Bazley's bounds for two particles on a 3-sphere, with softened dipolar repulsion

Two spin-½ fermions on the surface of a 3-sphere in ℝ⁴ have H = −½(∇₁² + ∇₂²) + V, with V = 30/(1 + r³) along the chord r, for unit radius. E is the second level of symmetry ³Pᵉ, whose states are functions of r times x₁y₂ − x₂y₁.

Bounds are rounded outwards (lower ones down, upper ones up). Gaps come from the printed numbers.

Write the state as f(r) times the free state with orbital momenta 1 and 1. On f, H = 3 + K + V, and means ⟨…⟩ have the weight r⁴(4 − r²)^(3/2) on [0, 2]. Here Krᵏ = ¼k(k + 8) rᵏ − k(k + 3) rᵏ⁻², so Kr² = −10 + 5r² and Kr⁴ = −28r² + 12r⁴. ⟨Krᵏ⟩ = 0 and ⟨r⟩ = μ = (4096/945)/π ≈ 1.379680 give ⟨r²⟩ = 2, ⟨r³⟩ = (24/11)μ, ⟨r⁴⟩ = 14/3, ⟨r⁵⟩ = (768/143)μ, ⟨r⁶⟩ = 12, ⟨r⁷⟩ = (2048/143)μ, ⟨r⁸⟩ = 33, ⟨r⁹⟩ = (98304/2431)μ and ⟨r¹¹⟩ = (5505024/46189)μ.

K has eigenfunctions f₀ = 1, f₁ = 1 − (1/2)r² and f₂ = 1 − (6/5)r² + (3/10)r⁴, at 0, 5 and 12, and ⟨f₁²⟩ = ⟨1 − r² + (1/4)r⁴⟩ = 1 − 2 + 7/6 = 1/6 and ⟨f₂²⟩ = ⟨1 − (12/5)r² + (51/25)r⁴ − (18/25)r⁶ + (9/100)r⁸⟩ = 1 − 24/5 + 238/25 − 216/25 + 297/100 = 1/20. If P projects on the first n, Schwarz's inequality gives Bazley's V ≥ P(PV⁻¹P)⁻¹P. K plus this smaller operator is an n × n matrix with all other levels untouched, so its levels are lower bounds. V⁻¹ = (1 + r³)/30 needs
⟨f₀|1 + r³|f₀⟩ = ⟨1 + r³⟩ = 1 + (24/11)μ
⟨f₀|1 + r³|f₁⟩ = ⟨1 − (1/2)r² + r³ − (1/2)r⁵⟩ = 1 − 1 + (24/11)μ − (384/143)μ = −(72/143)μ
⟨f₁|1 + r³|f₁⟩ = ⟨1 − r² + r³ + (1/4)r⁴ − r⁵ + (1/4)r⁷⟩ = 1/6 + (56/143)μ
⟨f₀|1 + r³|f₂⟩ = ⟨1 − (6/5)r² + r³ + (3/10)r⁴ − (6/5)r⁵ + (3/10)r⁷⟩ = (24/715)μ
⟨f₁|1 + r³|f₂⟩ = ⟨1 − (17/10)r² + r³ + (9/10)r⁴ − (17/10)r⁵ − (3/20)r⁶ + (9/10)r⁷ − (3/20)r⁹⟩ = −(1512/12155)μ
⟨f₂|1 + r³|f₂⟩ = ⟨1 − (12/5)r² + r³ + (51/25)r⁴ − (12/5)r⁵ − (18/25)r⁶ + (51/25)r⁷ + (9/100)r⁸ − (18/25)r⁹ + (9/100)r¹¹⟩ = 1/20 + (504/4199)μ.
Normalized, V⁻¹ ≈ [[0.1337, −0.05672, 0.006904], [−0.05672, 0.1414, −0.06267], [0.006904, −0.06267, 0.1437]], which is inverted before rounding.
For n = 2, inverting and adding K gives [[9.0154, 3.6165], [3.6165, 13.5233]], with second eigenvalue 11.26935 + √(2.25395² + 3.6165²) ≈ 15.531. Merging all its eigenvalues, 7.008 and 15.531, with the untouched 12, 21, … leaves E − 3 ≥ 12.000.
For n = 3, inverting and adding K gives [[9.2547, 4.3575, 1.4554], [4.3575, 15.8184, 4.5075], [1.4554, 4.5075, 20.8527]], with second eigenvalue 14.549 < 21, so E − 3 ≥ 14.549.

Rayleigh–Ritz in the same functions gives upper bounds. Here are the bounds on E − 3, with gaps relative to V's shift of this level, about 9.63.
n | lower | upper | gap
2 | 12.000 | 18.395 | 66%
3 | 14.549 | 14.763 | 2.2%
4 | 14.6301 | 14.6368 | 0.070%
8 | 14.63429918 | 14.63429970 | 5.4×10⁻⁶%
16 | 14.63429961946 | 14.63429961956 | 1.0×10⁻⁹%
Altogether 17.63429961946 ≤ E ≤ 17.63429961956.